Three-index conditions on a few orbitals: hydrazoic acid (HNNN) with N2–N3 at 2.3 Å, (8e, 8o)

The model geometry is planar Cs, with these bond lengths in Å: N1–N2 1.23; N2–N3 1.13; N1–H 0.99. Angles: N1–N2–N3 180°, H–N1–N2 116°. From there N2–N3 is set to 2.3 Å, the pieces moving rigidly. H is the Coulomb Hamiltonian of 8 electrons in the 8 natural orbitals of a ¹A′ CASSCF/def2-SVP solution, with 7 inner orbitals (6 a′, 1 a″) kept full. This finite model is defined by its integrals in double precision, and its lower bounds say nothing about the continuum.

Orbitals (Cs labels; main atomic weights):
1 (a′): σ(N1–N2); N2 2s 48%, N1 2p 44%
2 (a′): on N2; N2 2p 58%, N2 2s 26%
3 (a″): N3 2pπ
4 (a′): in-plane π(N2–N3); N3 2p 50%, N2 2p 41%
5 (a′): in-plane π*(N2–N3); N3 2p 50%, N2 2p 41%
6 (a′): N3 2p
7 (a′): σ*(N1–N2); N2 2p 34%, N1 2p 30%, N1 2s 17%
8 (a″): π*(N1–N2); N2 2p 50%, N1 2p 36%, non-valence 14%

The determinant Φ with occupations |22220000⟩ lies at −163.3316 hartree. E is H's lowest singlet eigenvalue, in millihartree (mEh) from there, and −E will be called the correlation energy. On which orbitals must T1 and T2′ be imposed to mend the DQG lower bound?

Energy bounds are rounded outwards (lower ones down, upper ones up). The gaps and percentages that follow come from the printed numbers.

⟨H⟩ is linear in the one- and two-electron density matrices (the moments), so its minimum under conditions that every state obeys is a lower bound, here certified in interval arithmetic. The minimizing moments are called the optimum. With annihilators a, occupations n = a†a and their total N, ⟨B†B⟩ ≥ 0 for any linear combination B of monomials aa (D), a†a† (Q) or a†a (G). For aaa (T1) or a†aa (T2), the three-electron terms cancel in ⟨B†B + BB†⟩ ≥ 0. T2′ is ⟨B†B + CC†⟩ ≥ 0, where C is of type a†aa and B adds single annihilators to it. The moments are spin-invariant, and obey the sum rules ⟨X(N − 8)⟩ = ⟨XS_z⟩ = 0 for X = 1 or a†a.

Full CI (924 ¹A′ functions) gives a state Ψ with the leading weights |22220000⟩ 0.449, |22202000⟩ 0.295, |22020200⟩ 0.142, |22002200⟩ 0.097, |20220002⟩ 0.0018, |20202002⟩ 0.0012 and occupations 1.990, 1.982, 1.513, 1.202, 0.799, 0.489, 0.013, 0.013. With such a weight, Φ may lie well above the Hartree–Fock determinant, which would make relative gaps look smaller. Another singlet lies only about 4.5 mEh higher, so an optimum may resemble a mixture of states more than Ψ. Ψ proves E ≤ −234.585 and is numerically exact, so a lower bound's gap to that is its own slack. DQG gives E ≥ −247.60 in 0.4 s, a gap of 13.015 mEh, or 5.5% of the correlation energy.

Restricted to k orbitals, T1 and T2′ are matrices with one row for each operator, or k(2k² − k + 1) spin-adapted rows. The DQG optimum, with (uncertified) occupations 1.985, 1.968, 1.487, 1.265, 0.765, 0.489, 0.016, 0.025, violates them by over 10⁻⁵ on 17 of the 28 pairs, 54 of the 56 triples and 70 of the 70 quadruples of orbitals. An eigenvalue is the least value of a condition's mean square over B with coefficients of norm 1. Each line below adds the conditions on one of the most violated sets to DQG, or on all sets of a size at once, as separate matrices.
orbitals | rows | lowest eigenvalue | E ≥ | DQG gap closed
{4,5} | 14 | −0.0071 | −247.53 | 0.5%
{2,5} | 14 | −0.0053 | −247.51 | 0.7%
{3,4,5} | 48 | −0.057 | −247.29 | 2.4%
{4,5,6} | 48 | −0.034 | −247.34 | 2.0%
{1,4,5} | 48 | −0.0077 | −247.50 | 0.8%
{3,4,5,6} | 116 | −0.061 | −247.11 | 3.8%
{3,4,5,8} | 116 | −0.058 | −246.55 | 8.1%
{2,3,4,5} | 116 | −0.058 | −247.05 | 4.2%
{1,3,4,5} | 116 | −0.058 | −247.23 | 2.8%
all pairs | 392 | – | −247.15 | 3.5%
all triples | 2688 | – | −245.08 | 19%
all quadruples | 8120 | – | −241.66 | 46%

Now grow the best of those quadruples, 3 [N3 2pπ], 4 [in-plane π(N2–N3)], 5 [in-plane π*(N2–N3)] and 8 [π*(N1–N2)], by adding each time the orbital that exposes the lowest eigenvalue. The DQG optimum violates T1 on the set. Take B₁ = a₅↓a₅↑a₄↑ and B₂ = a₅↑a₄↓a₄↑ (braces are anticommutators).
rounded mean of | Ψ | DQG
{B₁†, B₁} = n₄↑n₅↑n₅↓ + (1−n₄↑)(1−n₅↑)(1−n₅↓) = 1 − n₄↑ − n₅↑ − n₅↓ + n₄↑n₅↑ + n₄↑n₅↓ + n₅↑n₅↓ | 0.000 | 0.026
{B₂†, B₂} = n₄↑n₄↓n₅↑ + (1−n₄↑)(1−n₄↓)(1−n₅↑) | 0.001 | 0.011
{B₁†, B₂} = −[n₄↑n₅↑ − (1−n₄↑)(1−n₅↑)]a†₅↓a₄↓ = (1 − n₄↑ − n₅↑)a†₅↓a₄↓ | 0.000 | 0.025
In the last column the cross term's size exceeds the Cauchy–Schwarz limit √(0.026×0.011) = 0.017. For B = B₁ − B₂, ⟨B†B + BB†⟩ = 0.026 + 0.011 − 2×0.025 = −0.013, against 0.001 in Ψ.
The DQG optimum violates T2′ on the set. Take B₁ = a†₃↓a₅↑a₃↑ and B₂ = a†₃↓a₄↑a₃↑.
rounded mean of | Ψ | DQG
{B₁†, B₁} = n₃↑(1−n₃↓)n₅↑ + (1−n₃↑)n₃↓(1−n₅↑) = n₃↓ − n₃↑n₃↓ + n₃↑n₅↑ − n₃↓n₅↑ | 0.000 | 0.024
{B₂†, B₂} = n₃↑(1−n₃↓)n₄↑ + (1−n₃↑)n₃↓(1−n₄↑) | 0.000 | 0.011
{B₁†, B₂} = [n₃↑(1−n₃↓) − (1−n₃↑)n₃↓]a†₅↑a₄↑ = (n₃↑ − n₃↓)a†₅↑a₄↑ | 0.000 | −0.051
In the last column the cross term's size exceeds the Cauchy–Schwarz limit √(0.024×0.011) = 0.016. For B = B₁ + B₂, ⟨B†B + BB†⟩ = 0.024 + 0.011 − 2×0.051 = −0.067, against 0.000 in Ψ. With 116 rows on {3,4,5,8} (0.4 s), E ≥ −246.55: 8.1% of the DQG gap is closed.

Adding orbital 1, 2, 6 or 7 would expose an eigenvalue of −0.0028, −0.0077, −0.039 or −0.0034, so 6 [N3 2p] is next. The previous optimum violates T1 on the enlarged set. Take B₁ = a₆↓a₆↑a₃↑ and B₂ = a₆↓a₄↑a₃↑.
rounded mean of | Ψ | optimum
{B₁†, B₁} = n₃↑n₆↑n₆↓ + (1−n₃↑)(1−n₆↑)(1−n₆↓) = 1 − n₃↑ − n₆↑ − n₆↓ + n₃↑n₆↑ + n₃↑n₆↓ + n₆↑n₆↓ | 0.000 | 0.024
{B₂†, B₂} = n₃↑n₄↑n₆↓ + (1−n₃↑)(1−n₄↑)(1−n₆↓) | 0.001 | 0.000
{B₁†, B₂} = [n₃↑n₆↓ − (1−n₃↑)(1−n₆↓)]a†₆↑a₄↑ = −(1 − n₃↑ − n₆↓)a†₆↑a₄↑ | 0.000 | −0.019
In the last column B₂ has a mean square of about zero, which by Cauchy–Schwarz leaves no room for such a cross term. For B = B₁ + B₂, ⟨B†B + BB†⟩ = 0.024 + 0.000 − 2×0.019 = −0.014, against 0.001 in Ψ.
The previous optimum violates T2′ on the enlarged set. Take B₁ = a†₆↓a₅↑a₄↑, B₂ = a†₃↓a₅↑a₃↑ and B₃ = a†₃↓a₄↑a₃↑.
rounded mean of | Ψ | optimum
{B₁†, B₁} = n₄↑n₅↑(1−n₆↓) + (1−n₄↑)(1−n₅↑)n₆↓ = n₆↓ + n₄↑n₅↑ − n₄↑n₆↓ − n₅↑n₆↓ | 0.001 | 0.026
{B₂†, B₂} = n₃↑(1−n₃↓)n₅↑ + (1−n₃↑)n₃↓(1−n₅↑) | 0.000 | 0.017
{B₃†, B₃} = n₃↑(1−n₃↓)n₄↑ + (1−n₃↑)n₃↓(1−n₄↑) | 0.000 | 0.013
{B₁†, B₂} = [n₅↑ + (1−n₅↑)]a†₃↓a†₄↑a₆↓a₃↑ = a†₃↓a†₄↑a₆↓a₃↑ | 0.000 | −0.021
{B₁†, B₃} = −[n₄↑ + (1−n₄↑)]a†₃↓a†₅↑a₆↓a₃↑ = −a†₃↓a†₅↑a₆↓a₃↑ | 0.000 | −0.012
{B₂†, B₃} = [n₃↑(1−n₃↓) − (1−n₃↑)n₃↓]a†₅↑a₄↑ = (n₃↑ − n₃↓)a†₅↑a₄↑ | 0.000 | −0.014
For B = B₁ + B₂ + B₃, the last column gives ⟨B†B + BB†⟩ = 0.026 + 0.017 + 0.013 − 2×0.021 − 2×0.012 − 2×0.014 = −0.038, against 0.001 in Ψ. With 230 rows on {3,4,5,6,8} (0.7 s), E ≥ −245.93: 13% of the DQG gap is closed.

Adding orbital 1, 2 or 7 would expose an eigenvalue of −0.0038, −0.018 or −0.0047, so 2 [on N2] is next. The previous optimum violates T1 on the enlarged set. Take B₁ = a₅↑a₃↑a₂↑ and B₂ = a₆↑a₄↑a₃↑.
rounded mean of | Ψ | optimum
{B₁†, B₁} = n₂↑n₃↑n₅↑ + (1−n₂↑)(1−n₃↑)(1−n₅↑) = 1 − n₂↑ − n₃↑ − n₅↑ + n₂↑n₃↑ + n₂↑n₅↑ + n₃↑n₅↑ | 0.2986 | 0.2840
{B₂†, B₂} = n₃↑n₄↑n₆↑ + (1−n₃↑)(1−n₄↑)(1−n₆↑) | 0.0008 | 0.0008
{B₁†, B₂} = −[n₃↑ + (1−n₃↑)]a†₂↑a†₅↑a₆↑a₄↑ = −a†₂↑a†₅↑a₆↑a₄↑ | 0.0106 | 0.0370
In the last column the cross term's size exceeds the Cauchy–Schwarz limit √(0.2840×0.0008) = 0.0151. For B = B₁ − 5B₂, ⟨B†B + BB†⟩ = 0.2840 + 25×0.0008 − 10×0.0370 = −0.0660, against 0.2126 in Ψ.
The previous optimum violates T2′ on the enlarged set. Take B₁ = a†₄↓a₄↑a₂↑ and B₂ = a†₂↓a₆↑a₂↑.
rounded mean of | Ψ | optimum
{B₁†, B₁} = n₂↑n₄↑(1−n₄↓) + (1−n₂↑)(1−n₄↑)n₄↓ = n₄↓ + n₂↑n₄↑ − n₂↑n₄↓ − n₄↑n₄↓ | 0.001 | 0.021
{B₂†, B₂} = n₂↑(1−n₂↓)n₆↑ + (1−n₂↑)n₂↓(1−n₆↑) | 0.002 | 0.001
{B₁†, B₂} = −[n₂↑ + (1−n₂↑)]a†₂↓a†₄↑a₆↑a₄↓ = −a†₂↓a†₄↑a₆↑a₄↓ | 0.000 | 0.010
In the last column the cross term's size exceeds the Cauchy–Schwarz limit √(0.021×0.001) = 0.005. For B = B₁ − 2B₂, ⟨B†B + BB†⟩ = 0.021 + 4×0.001 − 4×0.010 = −0.015, against 0.009 in Ψ. With 402 rows on {2,3,4,5,6,8} (1.1 s), E ≥ −243.40: 32% of the DQG gap is closed.

Adding orbital 1 or 7 would expose an eigenvalue of −0.0072 or −0.0081, so 7 [σ*(N1–N2)] is next. With 644 rows on {2,3,4,5,6,7,8} (2.4 s), E ≥ −241.79: 45% of the DQG gap is closed.

Orbital 1 [σ(N1–N2)] comes last. With 968 rows on {1,2,3,4,5,6,7,8} (6.4 s), E ≥ −235.214: 95% of the DQG gap is closed, and 0.629 mEh (0.27% of the correlation energy) is left.

Leaving one orbital out loses part of the full gain, from DQG to T1 and T2′ on all orbitals:
orbital | occupation in Ψ | E ≥ | share of the full gain lost
1 [σ(N1–N2)] | 1.990 | −241.79 | 53%
2 [on N2] | 1.982 | −242.55 | 59%
3 [N3 2pπ] | 1.513 | −237.85 | 21%
4 [in-plane π(N2–N3)] | 1.202 | −242.37 | 58%
5 [in-plane π*(N2–N3)] | 0.799 | −242.27 | 57%
6 [N3 2p] | 0.489 | −240.86 | 46%
7 [σ*(N1–N2)] | 0.013 | −240.58 | 43%
8 [π*(N1–N2)] | 0.013 | −237.52 | 19%